Order of two Bloch levels at X in a rectangular lattice with plane group pm

A particle in the infinite continuum has H = −∇² + V, with

V = −0.2 C₁ + 0.3 C₂ − 0.2 C₃ − 0.2 C₄
C₁ = cos y
C₂ = sin y
C₃ = cos x
C₄ = cos x cos y

The coordinates are the phases bᵢ·r of the cell's reciprocal basis, so ∇² = ∂x² + 0.5∂y², with energies in units of ħ²b₁²/2m. Reciprocal vectors G = (h, j) have integer entries, and |G|² = h² + 0.5j².

At Bloch vector k = (1/2, 0), sector A is odd under (x, y) → (−x, y). Sector B is even under (−x, y). Bound their lowest levels, E_A and E_B, and Δ = E_B − E_A.

Bounds are rounded outwards (lower ones down, upper ones up). Percentages, and bounds on Δ for this V, come from the printed numbers.

Term by term V ≥ −(0.2×1 + 0.3×1 + 0.2×1 + 0.2×1) = −0.9, and subdividing the cell proves V ≥ v = −0.701.

Sector A has symmetrized waves of kinetic energy 0.25, 0.75, 0.75, …, of which nine are needed.

function | kinetic energy t | mean square
f₁ = sin(x/2) | 0.25 | 1/2
f₂ = sin(x/2) sin y | 0.75 | 1/4
f₃ = sin(x/2) cos y | 0.75 | 1/4
f₄ = sin(3x/2) | 2.25 | 1/2
f₅ = sin(x/2) sin 2y | 2.25 | 1/4
f₆ = sin(x/2) cos 2y | 2.25 | 1/4
f₇ = sin(3x/2) sin y | 2.75 | 1/4
f₈ = sin(3x/2) cos y | 2.75 | 1/4
f₉ = sin(3x/2) sin 2y | 4.25 | 1/4

C₁f₁ = f₃
C₂f₁ = f₂
C₃f₁ = −(1/2) f₁ + (1/2) f₄
C₄f₁ = −(1/2) f₃ + (1/2) f₈
Vf₁ = 0.1 f₁ + 0.3 f₂ − 0.1 f₃ − 0.1 f₄ − 0.1 f₈
C₁f₂ = (1/2) f₅
C₂f₂ = (1/2) f₁ − (1/2) f₆
C₃f₂ = −(1/2) f₂ + (1/2) f₇
C₄f₂ = −(1/4) f₅ + (1/4) f₉
Vf₂ = 0.15 f₁ + 0.1 f₂ − 0.05 f₅ − 0.15 f₆ − 0.1 f₇ − 0.05 f₉

So f₁ has energy θ = 0.25 + 0.1 = 0.35, and squared couplings (after normalization) w₂ = 0.3²/2 = 0.045, w₃ = 0.1²/2 = 0.005, w₄ = 0.1² = 0.01 and w₈ = 0.1²/2 = 0.005. Orthogonal to f₁ and f₂, H ≥ t + v ≥ 0.75 − 0.701 = 0.049. So E = 0.029 is a lower bound if the Schur complement of H − E on f₁ and f₂ is nonnegative. Each other function lowers that by at most the product of its couplings over t + v − E, which leaves 1/2 × [[a, b], [b, c]], with
a = 0.321 − 0.005/0.02 − 0.01/1.52 − 0.005/2.02 ≥ 0.0619
c = 0.4105 − 0.0125/1.52 − 0.005/2.02 − 0.00125/3.52 ≥ 0.3994
b = 0.15
As a > 0 and ac ≥ b², E_A ≥ 0.029. From above, f₁ + u f₂ has energy (0.35 + 0.3 u + 0.425 u²)/(1 + 0.5 u²), and u = −0.52 gives E_A ≤ 0.273.

Sector B starts at t = 0.25, 0.75, 0.75, …, of which eight are needed.

function | t | mean square
g₁ = cos(x/2) | 0.25 | 1/2
g₂ = cos(x/2) cos y | 0.75 | 1/4
g₃ = cos(x/2) sin y | 0.75 | 1/4
g₄ = cos(3x/2) | 2.25 | 1/2
g₅ = cos(x/2) cos 2y | 2.25 | 1/4
g₆ = cos(x/2) sin 2y | 2.25 | 1/4
g₇ = cos(3x/2) cos y | 2.75 | 1/4
g₈ = cos(3x/2) cos 2y | 4.25 | 1/4

C₁g₁ = g₂
C₂g₁ = g₃
C₃g₁ = (1/2) g₁ + (1/2) g₄
C₄g₁ = (1/2) g₂ + (1/2) g₇
Vg₁ = −0.1 g₁ − 0.3 g₂ + 0.3 g₃ − 0.1 g₄ − 0.1 g₇
C₁g₂ = (1/2) g₁ + (1/2) g₅
C₂g₂ = (1/2) g₆
C₃g₂ = (1/2) g₂ + (1/2) g₇
C₄g₂ = (1/4) g₁ + (1/4) g₄ + (1/4) g₅ + (1/4) g₈
Vg₂ = −0.15 g₁ − 0.1 g₂ − 0.05 g₄ − 0.15 g₅ + 0.15 g₆ − 0.1 g₇ − 0.05 g₈

Here θ = 0.25 − 0.1 = 0.15, and w₂ = 0.3²/2 = 0.045, w₃ = 0.3²/2 = 0.045, w₄ = 0.1² = 0.01 and w₇ = 0.1²/2 = 0.005. Keeping g₁ and g₂, with E = −0.149 below 0.75 − 0.701:
a = 0.299 − 0.045/0.198 − 0.01/1.698 − 0.005/2.198 ≥ 0.0635
c = 0.3995 − 0.025/1.698 − 0.005/2.198 − 0.00125/3.698 ≥ 0.3821
|b| = |−0.15 − 0.005/1.698 − 0.005/2.198| ≤ 0.1553
As a > 0 and ac ≥ b², E_B ≥ −0.149. From above, g₁ + u g₂ has energy (0.15 − 0.3 u + 0.325 u²)/(1 + 0.5 u²), and u = 0.52 gives E_B ≤ 0.073.

So far −0.422 ≤ Δ ≤ 0.044, which leaves the order open. Now let P project on a sector's n functions of least kinetic energy, listed above or not. Ritz's upper bound ignores the rest. Schur's lower bound keeps the couplings to them, but lowers V to −0.701 among them. Aronszajn's lowers W = V + 0.701 ≥ 0 to WP(PWP)⁻¹PW, and also bounds the second level, which Temple's inequality needs.

sector | n | Ritz (upper) | Schur | Aronszajn | Temple | (upper − best lower)/splitting | time
A | 1 | 0.35 | −0.08 | −0.03 | no bound | 147% | 4 ms
A | 3 | 0.265 | 0.249 | 0.250 | 0.225 | 5.8% | 4 ms
A | 8 | 0.25416 | 0.25391 | 0.25392 | 0.25269 | 0.093% | 4 ms
A | 21 | 0.25395685 | 0.25395681 | 0.25395681 | 0.25395632 | 1.5×10⁻⁵% | 4 ms
B | 1 | 0.15 | −0.21 | −0.13 | no bound | 108% | 4 ms
B | 3 | 0.010 | −0.009 | −0.008 | −0.043 | 7.0% | 3 ms
B | 8 | −0.00438 | −0.00472 | −0.00470 | −0.00636 | 0.12% | 4 ms
B | 21 | −0.00466151 | −0.00466156 | −0.00466156 | −0.00466213 | 1.9×10⁻⁵% | 5 ms

Hence −0.25861841 ≤ Δ ≤ −0.25861832, and B is lower. Among all the levels at this k (uncertified), E_A is band 2 and E_B is band 1.

First-order perturbation theory gives Δ = −0.2. Second order gives 0.35 − 0.05/0.5 − 0.01/2 − 0.005/2.5 ≈ 0.243 for A, which is provably too low, by about 4.2% of |Δ|. For B it gives 0.15 − 0.09/0.5 − 0.01/2 − 0.005/2.5 ≈ −0.037, which is provably too low, by about 13% of |Δ|.

By Hellmann–Feynman, ⟨C⟩ is a level's slope in that term's amplitude. The means in the converged states are uncertified, and the last column is proved.

term | mean in f₁ | in state A | in g₁ | in state B | Δ without the term
C₁ | 0 | 0.17 | 0 | 0.41 | [−0.203, −0.202]
C₂ | 0 | −0.46 | 0 | −0.40 | [−0.271, −0.270]
C₃ | −1/2 | −0.44 | 1/2 | 0.56 | [−0.0577, −0.0576]
C₄ | 0 | −0.06 | 0 | 0.24 | [−0.200, −0.199]